Local energies of the spin-(1, ½) XXZ chain

Each cell n ∈ ℤ has spins aₙ and bₙ of lengths 1 and ½ (ħ = 1), and

H = Σₙ [aˣₙbˣₙ + aʸₙbʸₙ + bˣₙaˣₙ₊₁ + bʸₙaʸₙ₊₁ + 0.25 (aᶻₙbᶻₙ + bᶻₙaᶻₙ₊₁)].

Bound the ground-state energy per cell, e, by Barta's inequality with Jastrow functions.

Bounds are rounded outwards (lower ones down, upper ones and ⟨H⟩ up), but a fraction's decimal after ≈ is rounded to the nearest. Gaps come from the printed bounds.

Turning every aₙ by π about z leaves no positive off-diagonal element. The ground state is then nonnegative, so for any ψ > 0, e is an average of the local energy Hψ/ψ per cell over configurations, and at least its minimum. For spins of length s and z component m, put ψ = φ Π √binomial(2s, s + m). A step from m to m ± 1 then contributes s ∓ m in place of a square root. A pattern lists the sites in the order a₁, b₁, a₂, … and repeats. In patterns, +, 0 and − are m = 1, 0 and −1.

For φ = 1 the local energy is 0.25 on +↑, −2.25 on +↓, −1 on 0↑, −0.375 on +↑0↑ and −1.625 on +↓0↓, and a search of all patterns finds nothing lower than −2.25.

For φ = Πₙ u^((aᶻₙ)²), lowering aᶻₙ and raising bᶻₙ multiplies φ by u^(−2aᶻₙ + 1); lowering bᶻₙ and raising aᶻₙ₊₁, by u^(2aᶻₙ₊₁ + 1) (with the values before the move).

pattern | local energy | at u = 3/2
+↑ | 0.25 | 0.2500
+↓ | −0.25 − 2u⁻¹ | −1.5833
0↑ | −u | −1.5000
+↑+↓ | −u⁻¹ | −0.6667
+↓0↓ | −0.125 − u⁻¹ − 0.5u | −1.5417

Each piece of the local energy depends on at most two consecutive spins, so a configuration is a path through overlapping words, and the lowest is a cycle. The table shows a few, including the lowest from a search of them all, the pattern +↓, so e ≥ −19/12 ≈ −1.5833.

For φ = Πₙ u^(2 (aᶻₙbᶻₙ + bᶻₙaᶻₙ₊₁)), lowering aᶻₙ and raising bᶻₙ multiplies φ by u^(−2bᶻₙ₋₁ + 2aᶻₙ + 2aᶻₙ₊₁ − 1); lowering bᶻₙ and raising aᶻₙ₊₁, by u^(−2aᶻₙ − 2aᶻₙ₊₁ + 2bᶻₙ₊₁ − 1).

pattern | local energy | at u = 6/7
+↑ | 0.25 | 0.2500
+↓ | −0.25 − 2u⁴ | −1.3296
0↑ | −1 | −1.0000
+↑+↓ | −u² | −0.7347
+↑−↓ | −u⁻² | −1.3611
+↓0↑−↑0↓ | −0.625 − u² | −1.3597

With words of four spins, the search finds no cycle below the pattern +↑−↓, so e ≥ −49/36 ≈ −1.3611.

For φ = Πₙ u^(2 (aᶻₙbᶻₙ + bᶻₙaᶻₙ₊₁)) v^(2 bᶻₙbᶻₙ₊₁), lowering aᶻₙ and raising bᶻₙ multiplies φ by u^(−2bᶻₙ₋₁ + 2aᶻₙ + 2aᶻₙ₊₁ − 1) v^(2bᶻₙ₋₁ + 2bᶻₙ₊₁); lowering bᶻₙ and raising aᶻₙ₊₁, by u^(−2aᶻₙ − 2aᶻₙ₊₁ + 2bᶻₙ₊₁ − 1) v^(−2bᶻₙ₋₁ − 2bᶻₙ₊₁).

pattern | local energy | at u = 13/16, v = 12/13
+↑ | 0.25 | 0.2500
+↓ | −0.25 − 2u⁴v⁻² | −1.2729
0↑ | −v⁻² | −1.1736
+↑+↓ | −u²v² | −0.5625
+↑−↓ | −u⁻²v² | −1.29071
+↓0↓ | −0.125 − 1.5u²v⁻² | −1.2872
+↓0↑0↓ | −5/12 − (1/3)u⁻²v² − (2/3)u² | −1.2870

With words of five spins, the search finds no cycle below the pattern +↑−↓, so e ≥ −1.2908.

A matrix-product state of bond dimension 32 gives e ≤ −1.219. Each row below optimizes one factor for every product of z components of its type and of even degree. Distances count places in the order above. The factors printed above were simplified, so a row of the same type can do better. A gap is the distance to −1.219 as a fraction of |e| ≈ 1.219.

products | factors | e ≥ | gap | some lowest patterns | ⟨H⟩ in ψ | time
one site | 1 | −1.545 | 27% | 0↓, −↑ | −0.912 | 0.01 s
pairs, distance ≤ 1 | 3 | −1.361 | 12% | +↑−↓, +↓−↑, 0↑0↓ | −1.137 | 0.01 s
pairs, distance ≤ 2 | 5 | −1.289 | 5.7% | +↑−↓, +↓0↓, +↓−↑ | −1.158 | 0.01 s
pairs, distance ≤ 3 | 7 | −1.271 | 4.3% | 0↑0↓, 0↑0↑0↓0↓, +↓+↓0↑−↑−↑0↓ | −1.183 | 0.03 s
pairs, distance ≤ 4 | 9 | −1.259 | 3.3% | 0↑0↓, +↑0↓−↓0↑, 0↑0↑0↓0↓ | −1.191 | 0.1 s
degree ≤ 4, distance ≤ 2 | 9 | −1.289 | 5.7% | +↑−↓, +↓−↑, 0↑0↓ | −1.121 | 0.03 s
degree ≤ 4, distance ≤ 3 | 19 | −1.260 | 3.4% | 0↑0↓, +↑+↑−↓−↓, +↑+↓−↓−↑ | −1.192 | 0.2 s

So local energies and that state give −1.259 ≤ e ≤ −1.219. The lower bound comes from the optimized factors of the row “pairs, distance ≤ 4”, by a separate certificate that is not printed. For comparison, locally translation-invariant density matrices on seven spins give e ≥ −1.236 (1 s), a gap of 0.017, which is 2.4 times narrower than the 0.040 of local energies. Altogether, with those density matrices, −1.236 ≤ e ≤ −1.219.